Is there a gap in a weighted Fredkin chain?

Each site of an infinite chain has the states |u⟩, |d⟩, and H = Σhᵢ, where hᵢ acts on 3 consecutive sites as P₁ + 2P₂ + P₃, with orthogonal projectors on
P₁: 2|udu⟩ − 3|uud⟩
P₂: 2|dud⟩ − 3|udd⟩
P₃: the span of |duu⟩, |ddu⟩
Bound Δ, the infimum of the positive spectrum over all finite defects and domain walls between zero-energy states.

All bounds are rounded outwards (lower ones down, upper ones up). The percentage width comes from the printed bounds, as does the percentage after “at least”, which is rounded down.

The moves conserve the count N(d). Up to period 3, the repeating patterns on which no term acts are u and d.

Upper bounds. H maps a finite defect in such patterns only to other shapes and positions of it, and any positive level among these is at least Δ (z is the Bloch phase per step, tried at ±1). A search of hundreds of defects for low levels gave these examples:
- …ddd uuu… cannot move. On it H = 2.
- …ddd u ddd… only hops, in steps of 1. On it 13H = 39 − 12z − 12z⁻¹. At z = 1 this is 15/13.
- …uuu d uuu… only hops, in steps of 1. On it 13H = 26 − 6z − 6z⁻¹. At z = 1 this is 14/13.
- …uuu dudddddu ddd… reaches more than 1000 shapes. Keeping 3, 10, 40, 200, 1000 of them, always adding the narrowest neighbour (widths up to 8, 8, 8, 9, 11), and minimizing ⟨H²⟩/⟨H⟩, which ignores zero modes, gives Δ ≤ 4.24, 0.966, 0.8945, 0.8941, 0.8941.

On 4 sites, h₁+h₂ splits the strings on which it acts into connected classes:
uuud uudu uduu: [[9,−6,0], [−6,13,−6], [0,−6,17]]/13, characteristic polynomial (x − 1)(169x² − 338x + 81), eigenvalues (13 − 2√22)/13, 1, (13 + 2√22)/13
uudd udud: [[27,−18], [−18,12]]/13, eigenvalues 0, 3
uddu duud dudu: [[31,0,−12], [0,22,−6], [−12,−6,12]]/13, characteristic polynomial 169x³ − 845x² + 1138x − 300, eigenvalues 0.347, 1.79, 2.87
uddd dudd ddud: [[18,−12,0], [−12,26,−12], [0,−12,21]]/13, characteristic polynomial 169x³ − 845x² + 1104x − 324, eigenvalues 0.414, 1.50, 3.08
duuu (and 1 more with this spectrum): 1
dduu: 2

On 5 sites, h₁+h₂+h₃ has these classes:
uuuud uuudu uuduu uduuu: [[9,−6,0,0], [−6,13,−6,0], [0,−6,26,−6], [0,0,−6,17]]/13, characteristic polynomial (x − 1)(169x³ − 676x² + 721x − 162), eigenvalues 0.306, 1, 1.32, 2.37
uuudd uudud uuddu uduud ududu: [[27,−18,0,0,0], [−18,21,0,−6,0], [0,0,40,0,−18], [0,−6,0,26,−6], [0,0,−18,−6,16]]/13, eigenvalues 0.292, 0.466, 2.08, 3.32, …
uuddd ududd uddud duudd dudud: [[27,−18,0,0,0], [−18,30,−12,0,0], [0,−12,39,0,−12], [0,0,0,40,−18], [0,0,−12,−18,20]]/13, eigenvalues 0.335, 0.775, 2.76, 3.78, …
udduu duuud duudu duduu: [[44,0,0,−12], [0,22,−6,0], [0,−6,26,−6], [−12,0,−6,25]]/13, characteristic polynomial 2197x⁴ − 19773x³ + 61984x² − 80496x + 36736, eigenvalues 1.12, 1.59, 2.44, 3.86
udddu duddu dduud ddudu: [[31,−12,0,0], [−12,39,0,−12], [0,0,35,−6], [0,−12,−6,25]]/13, eigenvalues 1.10, 2.07, 2.85, 3.98
udddd duddd ddudd dddud: [[18,−12,0,0], [−12,26,−12,0], [0,−12,39,−12], [0,0,−12,21]]/13, characteristic polynomial 169x⁴ − 1352x³ + 3495x² − 3348x + 972, eigenvalues 0.518, 1.20, 2.37, 3.91
duuuu (and 1 more with this spectrum): 1
dduuu (and 1 more with this spectrum): 2

A short certificate, checked exactly, is M = 0.39{h₁,h₂} + 0.28{h₂,h₃} + 0.33{h₃,h₄} + 0.55{h₁,h₃} + 0.45{h₂,h₄} + {h₁,h₄} + ΣᵢΣ_P aᵢ(P) g(P) Pᵢ ≥ 0, where h = Σg(P) P:
projector | g | a₁, a₂, a₃, a₄ | g − Σa
P₁ | 1 | −0.1, 0.3, 0.25, 0.19 | 0.36
P₂ | 2 | 0.3, 0.65, 0.5, 0.19 | 0.36
P₃ | 1 | 0.01, 0.16, 0.36, 0.11 | 0.36
The anticommutators have total weight 1 at each distance up to 3, as in H², and farther terms commute and have products ≥ 0. So the translates of M add up to at most H² − 0.36H, and Δ ≥ 0.36.

Lower bounds. Let εₘ be the least nonzero level of m consecutive terms with open ends. Terms more than 2 apart commute, so their products are ≥ 0, and ‖h‖ ≤ 2. Squaring the block and adding its translates, as Knabe did, then gives Δ ≥ (mεₘ − 2² × 2)/(m − 2), which no length below makes positive. More flexibly, a semidefinite program makes Σᵢⱼhᵢhⱼ/(m − |i − j|) − γΣhᵢ/m + Y⊗1 − 1⊗Y ≥ 0 on the block, where Y acts on the excited states of m − 1 terms, within each class of strings that they connect. Over all translates Y cancels and only distant products are missing, so H² ≥ γH and Δ ≥ γ.
m | largest matrix | εₘ ≥ | in the class of | unknowns in Y | γ | seconds
3 | 5 | 0.2922 | uuudd | 22 | 0.120 | 0.04
4 | 9 | 0.3080 | uuuuud | 74 | 0.770 | 0.05
5 | 14 | 0.3082 | uuuuuud | 230 | 0.811 | 0.1
6 | 28 | 0.3082 | uuuuuuud | 762 | 0.883 | 0.4
7 | 48 | 0.3082 | uuuuuuuud | 2576 | 0.8917 | 4
8 | 90 | 0.3082 | uuuuuuuuud | – | not run | 0.09
9 | 165 | 0.3082 | uuuuuuuuuud | – | not run | 0.2

What mattered at m = 6. Each version of that inequality is limited by a worst block state (uncertified), whose products at distance 0, 1, … add up to about the best γ, in units of its energy. With Y = 0 it has ≈0, <1, 4, 77, 10, 9% of its energy on successive terms, whereas Y forces equal shares.
version | % of its energy in the leading parts of h | products by distance | γ
Y = 0 | P₁: 86, P₃: 7, P₂: 7 | 1.067, −0.449, −0.490, 0.042, 0.003, 0.0002 | 0.173
no products beyond distance 2 | P₂: 59, P₁: 32, P₃: 9 | 1.586, −0.897, −0.350 | 0.339
full | P₂: 57, P₁: 30, P₃: 13 | 1.572, −0.888, −0.290, 0.412, 0.028, 0.051 | 0.883

So 0.8917 ≤ Δ ≤ 0.8941, a width of 0.27% of the upper bound. The level ε₉ ≤ 0.3083, with ≈0, ≈0, ≈0, ≈0, ≈0, <1, 5, 58, 37% of its energy on successive terms, lies at least 65% below Δ: the ends put it inside the bulk gap.